H₄³⁺ as two crossed pairs: a two-sided bound from Temple's inequality, with the next level bounded by Sturmians

An electron moves around these fixed nuclei, with positions (x, y, z) in bohr:
  1: charge 1 at (0.6, 0, 0.72)
  2: charge 1 at (0, 0.6, −0.72)
  3: charge 1 at (0, −0.6, −0.72)
  4: charge 1 at (−0.6, 0, 0.72)
E is the ground-state energy. In atomic units, without the constant repulsion between the nuclei, H = −∇²/2 + V, where V is the sum over the nuclei of −(charge)/(distance from the nucleus). Write Δ for ∇².
A variational calculation with many Gaussians gives E ≈ −2.8394 (computed). It guides the search, but the proof does not rely on it. The task is to bound E from both sides, without a basis set. Proved bounds are rounded outwards at each step, and the window comes from the printed bounds.

Let E₁ be the next level among states that are even in x and y, as the lowest one is. On these states (H − E)(H − E₁) ≥ 0, as no level lies between. For a trial state with mean ⟨H⟩ < E₁ and variance σ² = ⟨H²⟩ − ⟨H⟩², that gives
  ⟨H⟩ − σ²/(E₁ − ⟨H⟩) ≤ E ≤ ⟨H⟩ (Temple's inequality).
E₁ may be replaced by a proved lower bound that is still above ⟨H⟩, but not by a variational estimate, which is too high. So first bound E₁ from below.

Let T = (k² − ∇²)/2. By the Birman–Schwinger principle, H has as many levels below −k²/2 as −kT⁻¹V has eigenvalues above k. For one nucleus of charge Z, that operator's eigenvalues are Z/n, and its eigenfunctions are the Sturmians of shell n, which are hydrogen-like orbitals that all have the exponent k. Keep the shells n ≤ N on each nucleus, and raise its other eigenvalues to Z/(N + 1). In the inner product ⟨f|T|g⟩, that gives
  −kT⁻¹V ≤ C + F,
where the number C is the sum of Z/(N + 1) over the nuclei, and F is the sum of Z(1/n − 1/(N + 1)) times the projection on each shell that is kept. F has finite rank, so its eigenvalues are those of a small matrix of the Sturmians' overlaps. These are polynomials times exponentials, such as (1 + kR) exp(−kR) for two 1s Sturmians a distance R apart. If C plus F's second largest eigenvalue on these states is at most k, then E₁ ≥ −k²/2. Here are the smallest such k, rounded up, as shells are added:
  N | size of the matrix | C | k | F's two largest eigenvalues | −k²/2, rounded down
  1 | 2 | 2.000 | 2.53 | 0.673, 0.521 | −3.21
  2 | 8 | 1.333 | 2.09 | 1.241, 0.753 | −2.19
  3 | 20 | 1.000 | 2.01 | 1.594, 1.002 | −2.03
At k = 2.01, the condition was verified in interval arithmetic, which proves E₁ ≥ −2.03.

Terms that are alike share a coefficient, and are written as sums:
  Σ is over all the nuclei
  Σ_K is over the pairs (1, 4) and (2, 3), 1.2 apart
  Σ_L is over the pairs (1, 2), (1, 3), (2, 4) and (3, 4), 1.7 apart
  Σ_T is over the triples (1, 2, 3), (2, 1, 4), (3, 1, 4) and (4, 2, 3)
Inside a sum, a, b and d are the electron's distances from the first, second and third nucleus. So |∇a| = 1 and Δa = 2/a, and c = ∇a·∇b is the cosine of the angle between the directions to the two nuclei. Also r² = x² + y² + z².

Now take ψ = P, with P a combination of Slater-like functions, so that Hψ = VP − ΔP/2. The variance is the mean square of Hψ/ψ − ⟨H⟩, the deviation of the local energy. The tables of regions show where that is large, but do not steer the search. Each round scans a fixed list of functions, with exponents and constants sized from the variational calculation, skipping any that are nearly combinations of those in use. Of the candidates that do not raise ⟨H⟩ too far, it keeps the one that gives the least σ². The others shown are sampled afterwards, favouring a low σ² or ⟨H⟩ but leaving out near-ties with the one kept. These rounds are only computed, and the last state is then treated rigorously.

Using the computed E, draw an exponent at random near 0.9√(−2E), and round it. Start with equal orbitals on all the nuclei, P = Σ(exp(−2.2a)).
Then ⟨H⟩ ≈ −2.64 and σ² ≈ 3.2. Temple's correction is about 3.2/0.61 ≈ 5.2.

Round 1. The variance comes from these regions:
  region | probability | share of σ² | mean deviation there
  within 0.5 of a nucleus | 32% | 87% | 1.3
  elsewhere | 68% | 13% | −0.6
Some of the candidates have these Laplacians:
  f = Σ_L((a − b)² exp(−1.1a − 1.1b)), Δf = Σ_L((4(a − b)/a − 2.2(a − b)²/a − 4(a − b)/b − 2.2(a − b)²/b + 4(1 − c) + 2.42(1 + c)(a − b)²) exp(−1.1a − 1.1b)).
  f = exp(−2.2√(3 + r²)), Δf = (4.84r²/(3 + r²) + 2.2r²/((3 + r²)√(3 + r²)) − 6.6/√(3 + r²)) exp(−2.2√(3 + r²)).
  f = exp(−4√(3 + r²)), Δf = (16r²/(3 + r²) + 4r²/((3 + r²)√(3 + r²)) − 12/√(3 + r²)) exp(−4√(3 + r²)).
  f = Σ_K((a² − b²) exp(−6a) + (b² − a²) exp(−6b)), Δf = Σ_K((−36a + 12b²/a + 36a² − 36b² + 24bc) exp(−6a) + (12a²/b − 36b − 36a² + 24ac + 36b²) exp(−6b)).
With the coefficients that minimize σ² for each of the 61 candidates, the results include:
  function | its coefficient | ⟨H⟩ | σ²
  Σ_L((a − b)² exp(−1.1a − 1.1b)) | −0.76 | −2.792 | 0.392
  Σ_T(exp(−0.74a − 0.74b − 0.74d)) | 6.7 | −2.830 | 0.0346
  exp(−2.2√(3 + r²)) | 62 | −2.818 | 0.0719
  exp(−4√(3 + r²)) | 1600 | −2.776 | 0.265
  Σ_K((a² − b²) exp(−6a) + (b² − a²) exp(−6b)) | 0.20 | −2.721 | 0.880
Keep Σ_T(exp(−0.74a − 0.74b − 0.74d)). Rounded, P = Σ(exp(−2.2a)) + 7 Σ_T(exp(−0.74a − 0.74b − 0.74d)).
Then ⟨H⟩ ≈ −2.830 and σ² ≈ 0.035. Temple's correction is about 0.035/0.80 ≈ 0.044.

Round 2. The variance comes from these regions:
  region | probability | share of σ² | mean deviation there
  within 0.5 of a nucleus | 23% | 25% | 0.01
  elsewhere | 77% | 75% | within ±0.005
Some of the candidates have these Laplacians:
  f = Σ_K(ab exp(−1.1a − 1.1b)), Δf = Σ_K((2a/b + 2b/a − 2.2a(2 + c) − 2.2b(2 + c) + 2c + 2.42ab(1 + c)) exp(−1.1a − 1.1b)).
  f = Σ(a exp(−2.2a)), Δf = Σ((2/a − 8.8 + 4.84a) exp(−2.2a)).
  f = Σ_K(exp(−1.1a − 1.1b)/(a + b)), Δf = Σ_K((−2.2/(a(a + b)) − 2.2/(b(a + b)) + 2.42(1 + c)/(a + b) − 2/(a(a + b)²) − 2/(b(a + b)²) + 4.4(1 + c)/(a + b)² + 4(1 + c)/(a + b)³) exp(−1.1a − 1.1b)).
With the coefficients that minimize σ² for each of the 60 candidates, the results include:
  function | its coefficient | ⟨H⟩ | σ²
  Σ_K(ab exp(−1.1a − 1.1b)) | 0.81 | −2.8360 | 0.0164
  Σ(a exp(−2.2a)) | 0.59 | −2.8385 | 0.00367
  Σ_T((a + b + d) exp(−0.74a − 0.74b − 0.74d)) | 0.56 | −2.8376 | 0.00745
  Σ_K(exp(−1.1a − 1.1b)/(a + b)) | −0.56 | −2.8308 | 0.0320
Keep Σ(a exp(−2.2a)). Rounded, P = Σ(exp(−2.2a)) + 3.4 Σ_T(exp(−0.74a − 0.74b − 0.74d)) + 0.6 Σ(a exp(−2.2a)).
Then ⟨H⟩ ≈ −2.8385 and σ² ≈ 0.0037. Temple's correction is about 0.0037/0.81 ≈ 0.0046.

Round 3. The variance comes from these regions:
  region | probability | share of σ² | mean deviation there
  within 0.5 of a nucleus | 22% | 12% | 0.001
  in between | 77% | 83% | within ±0.005
  over 2 from every nucleus | 1% | 5% | 0.15
Some of the candidates have these Laplacians:
  f = Σ_K(ab exp(−2a − 2b)), Δf = Σ_K((2a/b + 2b/a − 8a − 8b + 2c + 8ab − 4ac − 4bc + 8abc) exp(−2a − 2b)).
  f = exp(−4√(1 + r²)), Δf = (16r²/(1 + r²) + 4r²/((1 + r²)√(1 + r²)) − 12/√(1 + r²)) exp(−4√(1 + r²)).
  f = Σ_L(exp(−2a − 2b)), Δf = Σ_L((−4/a − 4/b + 8 + 8c) exp(−2a − 2b)).
With the coefficients that minimize σ² for each of the 58 candidates, the results include:
  function | its coefficient | ⟨H⟩ | σ²
  Σ_K(ab exp(−2a − 2b)) | 1.1 | −2.83870 | 0.00333
  exp(−4√(1 + r²)) | −9.8 | −2.83899 | 0.00193
  Σ_K((a² − b²) exp(−6a) + (b² − a²) exp(−6b)) | no gain (meaning under about 1%)
  Σ_L(exp(−2a − 2b)) | −1.6 | −2.83898 | 0.00223
Keep exp(−4√(1 + r²)). Rounded, P = Σ(exp(−2.2a)) + 4.2 Σ_T(exp(−0.74a − 0.74b − 0.74d)) + 0.54 Σ(a exp(−2.2a)) − 10 exp(−4√(1 + r²)).
Then ⟨H⟩ ≈ −2.8390 and σ² ≈ 0.0019. Temple's correction is about 0.0019/0.81 ≈ 0.0023.

Round 4. The variance comes from these regions:
  region | probability | share of σ² | mean deviation there
  within 0.5 of a nucleus | 22% | 31% | 0.02
  in between | 77% | 63% | −0.006
  over 2 from every nucleus | 1% | 6% | 0.12
Some of the candidates have these Laplacians:
  f = z² exp(−2.2√(3 + r²))/(3 + r²), Δf = (2/(3 + r²) − 15.4z²/((3 + r²)√(3 + r²)) − 14z²/(3 + r²)² + 4.84r²z²/(3 + r²)² + 11r²z²/((3 + r²)²√(3 + r²)) + 8r²z²/(3 + r²)³) exp(−2.2√(3 + r²)).
  f = Σ_L(ab exp(−1.1a − 1.1b)), Δf = Σ_L((2a/b + 2b/a − 2.2a(2 + c) − 2.2b(2 + c) + 2c + 2.42ab(1 + c)) exp(−1.1a − 1.1b)).
  f = z² exp(−4√(1 + r²)), Δf = (2 + 16r²z²/(1 + r²) + 4r²z²/((1 + r²)√(1 + r²)) − 28z²/√(1 + r²)) exp(−4√(1 + r²)).
  f = Σ_L(exp(−3a − 3b)), Δf = Σ_L((−6/a − 6/b + 18 + 18c) exp(−3a − 3b)).
With the coefficients that minimize σ² for each of the 57 candidates, the results include:
  function | its coefficient | ⟨H⟩ | σ²
  Σ_L(exp(−2a − 2b)) | −1.4 | −2.83918 | 0.00106
  z² exp(−2.2√(3 + r²))/(3 + r²) | 4.3 | −2.83901 | 0.00188
  Σ_L(ab exp(−1.1a − 1.1b)) | no gain
  z² exp(−4√(1 + r²)) | 2.2 | −2.83901 | 0.00191
  Σ_K(exp(−2.2b)/(1 + a) + exp(−2.2a)/(1 + b)) | no gain
  Σ_L(exp(−3a − 3b)) | −3.4 | −2.83914 | 0.00127
Keep Σ_L(exp(−2a − 2b)). Rounded, P = Σ(exp(−2.2a)) + 4.5 Σ_T(exp(−0.74a − 0.74b − 0.74d)) + 0.42 Σ(a exp(−2.2a)) − 8 exp(−4√(1 + r²)) − 1.4 Σ_L(exp(−2a − 2b)).
Then ⟨H⟩ ≈ −2.8392 and σ² ≈ 0.0011. Temple's correction is about 0.0011/0.81 ≈ 0.0014.

Round 5. The variance comes from these regions:
  region | probability | share of σ² | mean deviation there
  within 0.5 of a nucleus | 22% | 21% | 0.004
  in between | 77% | 73% | −0.002
  over 2 from every nucleus | 1% | 6% | 0.09
Some of the candidates have these Laplacians:
  f = Σ_K(exp(−2a − 2b)), Δf = Σ_K((−4/a − 4/b + 8 + 8c) exp(−2a − 2b)).
  f = Σ_K((a − b) exp(−2.2a) + (b − a) exp(−2.2b)), Δf = Σ_K((2/a − 2/b − 8.8 + 4.4b/a + 4.84a − 4.84b + 4.4c) exp(−2.2a) + (−2/a + 2/b − 8.8 + 4.4a/b − 4.84a + 4.84b + 4.4c) exp(−2.2b)).
  f = Σ_K(exp(−3a − 3b)), Δf = Σ_K((−6/a − 6/b + 18 + 18c) exp(−3a − 3b)).
  f = Σ(a² exp(−6a)), Δf = Σ((6 − 36a + 36a²) exp(−6a)).
With the coefficients that minimize σ² for each of the 53 candidates, the results include:
  function | its coefficient | ⟨H⟩ | σ²
  Σ_K(exp(−2a − 2b)) | −0.36 | −2.83922 | 8.48×10⁻⁴
  Σ_K((a − b) exp(−2.2a) + (b − a) exp(−2.2b)) | no gain
  Σ_K(exp(−3a − 3b)) | −0.87 | −2.83925 | 7.79×10⁻⁴
  Σ(a² exp(−6a)) | no gain
Keep Σ_K(exp(−3a − 3b)). Rounded, P = Σ(exp(−2.2a)) + 4.7 Σ_T(exp(−0.74a − 0.74b − 0.74d)) + 0.35 Σ(a exp(−2.2a)) − 10 exp(−4√(1 + r²)) − 1.6 Σ_L(exp(−2a − 2b)) − 0.9 Σ_K(exp(−3a − 3b)).
Then ⟨H⟩ ≈ −2.83925 and σ² ≈ 7.9×10⁻⁴. Temple's correction is about 7.9×10⁻⁴/0.81 ≈ 9.8×10⁻⁴.

Round 6. The variance comes from these regions:
  region | probability | share of σ² | mean deviation there
  within 0.5 of a nucleus | 22% | 22% | 0.005
  in between | 77% | 73% | −0.002
  over 2 from every nucleus | 1% | 5% | 0.07
Some of the candidates have these Laplacians:
  f = Σ_K((a − b)² exp(−1.1a − 1.1b)), Δf = Σ_K((4(a − b)/a − 2.2(a − b)²/a − 4(a − b)/b − 2.2(a − b)²/b + 4(1 − c) + 2.42(1 + c)(a − b)²) exp(−1.1a − 1.1b)).
  f = Σ_K(exp(−1.1a − 1.1b)), Δf = Σ_K((−2.2/a − 2.2/b + 2.42(1 + c)) exp(−1.1a − 1.1b)).
  f = Σ_K(b² exp(−2.2a) + a² exp(−2.2b)), Δf = Σ_K((6 − 4.4b²/a + 4.84b² − 8.8bc) exp(−2.2a) + (6 − 4.4a²/b + 4.84a² − 8.8ac) exp(−2.2b)).
  f = exp(−2.2√(1 + r²)), Δf = (4.84r²/(1 + r²) + 2.2r²/((1 + r²)√(1 + r²)) − 6.6/√(1 + r²)) exp(−2.2√(1 + r²)).
With the coefficients that minimize σ² for each of the 51 candidates, the results include:
  function | its coefficient | ⟨H⟩ | σ²
  Σ_K((a − b)² exp(−1.1a − 1.1b)) | −0.11 | −2.83927 | 7.32×10⁻⁴
  Σ_K(exp(−1.1a − 1.1b)) | 0.26 | −2.83928 | 6.85×10⁻⁴
  Σ_K(b² exp(−2.2a) + a² exp(−2.2b)) | −0.023 | −2.83930 | 5.98×10⁻⁴
  Σ_K(exp(−2.2b)/(3 + a) + exp(−2.2a)/(3 + b)) | 1.0 | −2.83927 | 7.14×10⁻⁴
  exp(−2.2√(1 + r²)) | no gain
Keep Σ_K(b² exp(−2.2a) + a² exp(−2.2b)). Rounded, P = Σ(exp(−2.2a)) + 4.2 Σ_T(exp(−0.74a − 0.74b − 0.74d)) + 0.385 Σ(a exp(−2.2a)) − 8 exp(−4√(1 + r²)) − 1.3 Σ_L(exp(−2a − 2b)) − Σ_K(exp(−3a − 3b)) − 0.023 Σ_K(b² exp(−2.2a) + a² exp(−2.2b)).
Then ⟨H⟩ ≈ −2.83930 and σ² ≈ 6.1×10⁻⁴. Temple's correction is about 6.1×10⁻⁴/0.81 ≈ 7.5×10⁻⁴.
One more round finds a smaller σ², but it is below the search's preset floor on σ², so that state is not kept, and the search stops.

For the last state kept, integration with interval arithmetic on boxes, with separate bounds at the nuclei and far away, gives −2.839357 ≤ ⟨H⟩ ≤ −2.839233 and σ² ≤ 6.12×10⁻⁴. Temple's correction is at most 6.12×10⁻⁴/0.809 ≤ 7.57×10⁻⁴, which proves −2.840114 ≤ E ≤ −2.839233, a window of 8.8×10⁻⁴.